Checking a proposed bound for a compass model in a field on an open chain of four sites

Each site has a spin ½ with Pauli matrices X, Y, Z, and a string is a product of these. A bound on the lowest eigenvalue E₀ is claimed by adding the numbered lines. Is the proof sound, and is the claim true?
  (a) H = −3X₁X₂ − Z₂Z₃ − 3X₃X₄ − Z₁ − Z₂ − Z₃ − Z₄
    (1) −Z₂Z₃ − Z₂ − Z₃ ≥ −1, as the strings commute, and their product keeps the three terms from all being negative
    (2) −Z₁ − 3X₁X₂ ≥ −√10, as these anticommute
    (3) −3X₃X₄ − Z₄ ≥ −√10, as these anticommute
    Claim: E₀ ≥ −1 − 2√10
  (b) H = −4X₁X₂ − Z₂Z₃ − 4X₃X₄ − 2Y₁ − 2Y₂ − 2Y₃ − 2Y₄
    (1) −2Y₁ ≥ −2
    (2) −4X₁X₂ − Y₂ ≥ −√17, as these anticommute
    (3) −Z₂Z₃ − 2Y₃ − 4X₃X₄ ≥ −√21, as these anticommute
    (4) −2Y₄ ≥ −2
    Claim: E₀ ≥ −4 − √17 − √21
  (c) H = −2X₁X₂ − 2Z₂Z₃ − 2X₃X₄ − X₁ − X₂ − X₃ − X₄
    (1) −X₁ ≥ −1
    (2) −X₂ ≥ −1
    (3) −X₃ ≥ −1
    (4) −2X₁X₂ − 2Z₂Z₃ − 2X₃X₄ ≥ −2√3, as these anticommute
    (5) −X₄ ≥ −1
    Claim: E₀ ≥ −4 − 2√3

Proved bounds are rounded outwards (lower ones down, upper ones up). Percentages come from the rounded numbers as printed.

(a) Line by line:
(1) (−Z₂Z₃)(−Z₂) = Z₃, so when the first two terms are negative the third is negative too. The least value is −3, not −1.
(2) (−Z₁ − 3X₁X₂)² = 10, so the minimum is −√10.
(3) (−3X₃X₄ − Z₄)² = 10, so the minimum is −√10.
The left sides add up to H. With line (1) corrected, the argument proves only E₀ ≥ −3 − √10 − √10 = −3 − 2√10 ≥ −9.3246, against the claimed −1 − 2√10 ≈ −7.3246.

For an upper bound, take these blocks side by side (unnormalized, with Z = 1 on ↑):
  2|↑↑⟩ + |↓↓⟩ on sites 1 and 2, with ⟨Z₁⟩ = ⟨Z₂⟩ = 3/5, ⟨X₁X₂⟩ = 4/5
  2|↑↑⟩ + |↓↓⟩ on sites 3 and 4, with ⟨Z₃⟩ = ⟨Z₄⟩ = 3/5, ⟨X₃X₄⟩ = 4/5
A term's mean is the product of its parts' means in the blocks. This gives ⟨H⟩ = −3·(4/5) − (3/5)·(3/5) − 3·(4/5) − 3/5 − 3/5 − 3/5 − 3/5 = −7.56. That is below the claimed bound, so the claim is false.

Hence −9.3246 ≤ E₀ ≤ −7.56, a gap of 23% of the trial energy's depth below the spectrum's mean (at 0). Numerically (uncertified) E₀ ≈ −7.6056, so the lower bound has 97% of the slack.

(b) Line by line:
(1) (−2Y₁)² = 4, so the minimum is −2.
(2) (−4X₁X₂ − Y₂)² = 17, so the minimum is −√17.
(3) (−Z₂Z₃ − 2Y₃ − 4X₃X₄)² = 21, so the minimum is −√21.
(4) (−2Y₄)² = 4, so the minimum is −2.
The left sides add up to H − (−Y₂), not to H. With the missing term bounded by its size, the argument proves only E₀ ≥ −2 − √17 − √21 − 2 − 1 = −5 − √17 − √21 ≥ −13.7057, against the claimed −4 − √17 − √21 ≈ −12.7057.

For an upper bound, take these blocks side by side:
  −2i|↑↑⟩ + 5|↑↓⟩ + 5|↓↑⟩ + 2i|↓↓⟩ on sites 1 and 2, with ⟨Y₁⟩ = ⟨Y₂⟩ = 20/29, ⟨Z₂⟩ = 0, ⟨X₁X₂⟩ = 21/29
  −2i|↑↑⟩ + 5|↑↓⟩ + 5|↓↑⟩ + 2i|↓↓⟩ on sites 3 and 4, with ⟨Y₃⟩ = ⟨Y₄⟩ = 20/29, ⟨Z₃⟩ = 0, ⟨X₃X₄⟩ = 21/29
This gives ⟨H⟩ = −4·(21/29) − 4·(21/29) − 2·(20/29) − 2·(20/29) − 2·(20/29) − 2·(20/29) = −328/29 ≤ −11.3103. That does not contradict the claim.

On any set of mutually anticommuting strings P, Σ⟨P⟩² ≤ 1, because the operator Σ⟨P⟩P has the mean Σ⟨P⟩² and squares to that same number. These inequalities can be added with weights. The weighted sets
  1 × {X₁X₂, Y₁}
  1 × {X₁X₂, Z₂Z₃, Y₂}
  1 × {Z₂Z₃, X₃X₄, Y₃}
  1 × {X₃X₄, Y₄}
add up to 2⟨X₁X₂⟩² + 2⟨Z₂Z₃⟩² + 2⟨X₃X₄⟩² + ⟨Y₁⟩² + ⟨Y₂⟩² + ⟨Y₃⟩² + ⟨Y₄⟩² ≤ 4. By Cauchy–Schwarz, with each squared coupling divided by its coefficient in that sum,
  ⟨H⟩² ≤ 4·(16/2 + 1/2 + 16/2 + 4 + 4 + 4 + 4) = 130,
so E₀ ≥ −√130 ≥ −11.4018. The claim is true, though its proof was not sound.

Hence −11.4018 ≤ E₀ ≤ −11.3103, a gap of 0.81% of the trial energy's depth below the spectrum's mean (at 0). Numerically E₀ ≈ −11.3797, so the upper bound has 76% of the slack.

(c) Line by line:
(1) (−X₁)² = 1, so the minimum is −1.
(2) (−X₂)² = 1, so the minimum is −1.
(3) (−X₃)² = 1, so the minimum is −1.
(4) X₁X₂ and X₃X₄ commute, and leave the cross term 2(−2X₁X₂)(−2X₃X₄) = 8X₁X₂X₃X₄. The square is 12 + 8X₁X₂X₃X₄, so the minimum is −2√5, not −2√3.
(5) (−X₄)² = 1, so the minimum is −1.
The left sides add up to H. With line (4) corrected, the argument proves only E₀ ≥ −1 − 1 − 1 − 2√5 − 1 = −4 − 2√5 ≥ −8.4722, against the claimed −4 − 2√3 ≈ −7.4641.

For an upper bound, take these blocks side by side:
  |↑⟩ + |↓⟩ on site 1, with ⟨X₁⟩ = 1
  4|↑↑⟩ + 3|↑↓⟩ + 3|↓↑⟩ + 4|↓↓⟩ on sites 2 and 3, with ⟨X₂⟩ = ⟨X₃⟩ = 24/25, ⟨Z₂Z₃⟩ = 7/25
  |↑⟩ + |↓⟩ on site 4, with ⟨X₄⟩ = 1
This gives ⟨H⟩ = −2·(24/25) − 2·(7/25) − 2·(24/25) − 1 − 24/25 − 24/25 − 1 = −8.32. That is below the claimed bound, so the claim is false.

Hence −8.4722 ≤ E₀ ≤ −8.32, a gap of 1.8% of the trial energy's depth below the spectrum's mean (at 0). Numerically E₀ ≈ −8.3246, so the lower bound has 97% of the slack.